The one-dimensional soft-Coulomb model of [He–H–He–H]³⁺

Three electrons on a continuous line repel by w(r) = 1/√(r² + 1), in atomic units. Fixed nuclei of charges 2, 1, 2 and 1 at x = −3.5, −1.5, 1.5 and 3.5 attract each with v(x) = −2/√((x + 3.5)² + 1) − 1/√((x + 1.5)² + 1) − 2/√((x − 1.5)² + 1) − 1/√((x − 3.5)² + 1). E is the lowest doublet, and E′ the lowest quartet. Nuclear repulsion is not included.

Bounds, including those on v, orbital energies and Onsager's cost, are rounded outwards (lower ones down, upper ones up). Gaps and the percentage recovered come from the printed numbers.

Cutting the line at ±10 with Neumann conditions can only lower E, and v ≥ −0.669 outside. With one, two or three electrons out there, their repulsion dropped and the rest bounded as below, the energy is at least −5.106 − 0.669 = −5.775, −2.731 − 2 × 0.669 = −4.069 or −3 × 0.669 = −2.007. So a lower bound for |x| < 10 holds on the whole line, up to −5.775.

At the nuclei, v(−3.5) = −2 − 1/√5 − 2/√26 − 1/√50 = −2.981, v(−1.5) = −2/√5 − 1 − 2/√10 − 1/√26 = −2.723, v(1.5) = −2/√26 − 1/√10 − 2 − 1/√5 = −3.156 and v(3.5) = −2/√50 − 1/√26 − 2/√5 − 1 = −2.373. Inside the cuts, orbitals 1 to 5 have energies of at least −2.731, −2.615, −2.207, −1.916, −1.547. Dropping w gives E ≥ −2 × 2.731 − 2.615 = −8.077.

Onsager: w is positive definite, so the three electrons with countercharges 0.8, 0.7, 1 and 0.4 at −3.5, −1.5, 1.5 and 3.5 have energy ≥ 0, self-terms included. In place of their repulsion, v becomes −1.2/√((x + 3.5)² + 1) − 0.3/√((x + 1.5)² + 1) − 1/√((x − 1.5)² + 1) − 0.6/√((x − 3.5)² + 1), at a cost of ½(3 + 0.8² + 0.7² + 1² + 0.4²)w(0) + 0.96w(2) + 0.7w(3) + 1.08w(5) + 0.32w(7) ≤ 3.553. The new levels inside the cuts give E ≥ −2 × 1.345 − 1.272 − 3.553 = −7.515, recovering 48% of w's effect (about 1.18).

A preliminary trial state gives E ≤ −6.89. Bazley's inequality w ≥ P[P(w + c)⁻¹P]⁻¹P − c holds for any projection P and shift c > 0. If P keeps the orbital products with energy under the cutoff −6.89 + 3c, all others stay at or above −6.89, and a finite matrix gives the bound. Projected singly, the pairs in the orbitals (1,1,2), even or odd under exchange, would trade means for harmonic means:
pair | number | ⟨w⟩ | 1/⟨1/(w + 0.2)⟩ − 0.2
(1,1) even | 1 | 0.611 | 0.514
(1,2) odd | 1.5 | 0.384 − 0.121 ≈ 0.263 | 0.245
(1,2) even | 0.5 | 0.384 + 0.121 ≈ 0.505 | 0.399
First order is about −8.077 + 0.611 + 1.5 × 0.263 + 0.5 × 0.505 ≈ −6.819. The cutoff −6.29 keeps 34 doublets and gives −6.907. The best trial state's main configurations in the first eight orbitals have these uncertified weights.
orbitals | energy | in that matrix's lowest state | in the best trial state
(1,1,2) | −2 × 2.731 − 2.615 = −8.077 | 0.9024 | 0.8955
(1,1,3) | −2 × 2.731 − 2.207 = −7.669 | 0.0255 | 0.0255
(1,2,3) | −2.731 − 2.615 − 2.207 = −7.553 | 0.0228 | 0.0225
(1,1,4) | −2 × 2.731 − 1.916 = −7.378 | 0.0167 | 0.0172
(1,2,4) | −2.731 − 2.615 − 1.916 = −7.262 | 0.0110 | 0.0119
(2,3,3) | −2.615 − 2 × 2.207 = −7.029 | 0.0064 | 0.0073
(1,2,5) | −2.731 − 2.615 − 1.547 = −6.893 | 0.0055 | 0.0068
all others | – | 0.0097 | 0.0133

Rayleigh–Ritz with walls at ±10 gives upper bounds, and gaps are relative to w's effect, 1.18.
c | cutoff | Neumann states | lower | upper | gap | time
0.2 | −6.29 | 34 | −6.9065 | −6.8976 | 0.75% | 60 ms
0.5 | −5.39 | 98 | −6.9025 | −6.8997 | 0.24% | 80 ms
1 | −3.89 | 335 | −6.90099 | −6.90032 | 0.057% | 0.17 s
2 | −0.89 | 1348 | −6.900581 | −6.900492 | 0.0075% | 1.4 s
So −6.900581 ≤ E ≤ −6.900492. The trial state has ⟨Σw⟩ ≈ 1.10 and largest natural occupations 1.953, 0.999, 0.039, 0.007, with 0.815, 0.516, 1.312 and 0.357 electrons nearest to x = −3.5, −1.5, 1.5 and 3.5.

The same method encloses the other state.
state | bound without w (inside the cuts) | main orbitals and weight | lower | upper | minus E
lowest quartet | −7.553 | (1,2,3), 94% | −6.600293 | −6.600276 | [0.300199, 0.300305]

Moving the four nuclei gives:
spacings | nuclear repulsion | that plus E | E′ − E
1, 2, 1 | 4w(1) + 2w(2) + 5w(3) + 2w(4) = 5.7891 | [−2.64327, −2.64287] | [0.69189, 0.69250]
1.5, 2.5, 1.5 | 4w(1.5) + 2w(2.5) + 5w(4) + 2w(5.5) = 4.5320 | [−3.03676, −3.03650] | [0.43428, 0.43466]
2, 3, 2 | 4w(2) + 2w(3) + 5w(5) + 2w(7) = 3.6847333 | [−3.215848, −3.215758] | [0.300199, 0.300305]
2.5, 3.5, 2.5 | 4w(2.5) + 2w(3.5) + 5w(6) + 2w(8.5) = 3.0907 | [−3.29417, −3.29351] | [0.22790, 0.22869]
3.5, 4.5, 3.5 | 4w(3.5) + 2w(4.5) + 5w(8) + 2w(11.5) = 2.3262 | [−3.3541, −3.3524] | [0.15054, 0.15248]
The total falls at each step outwards.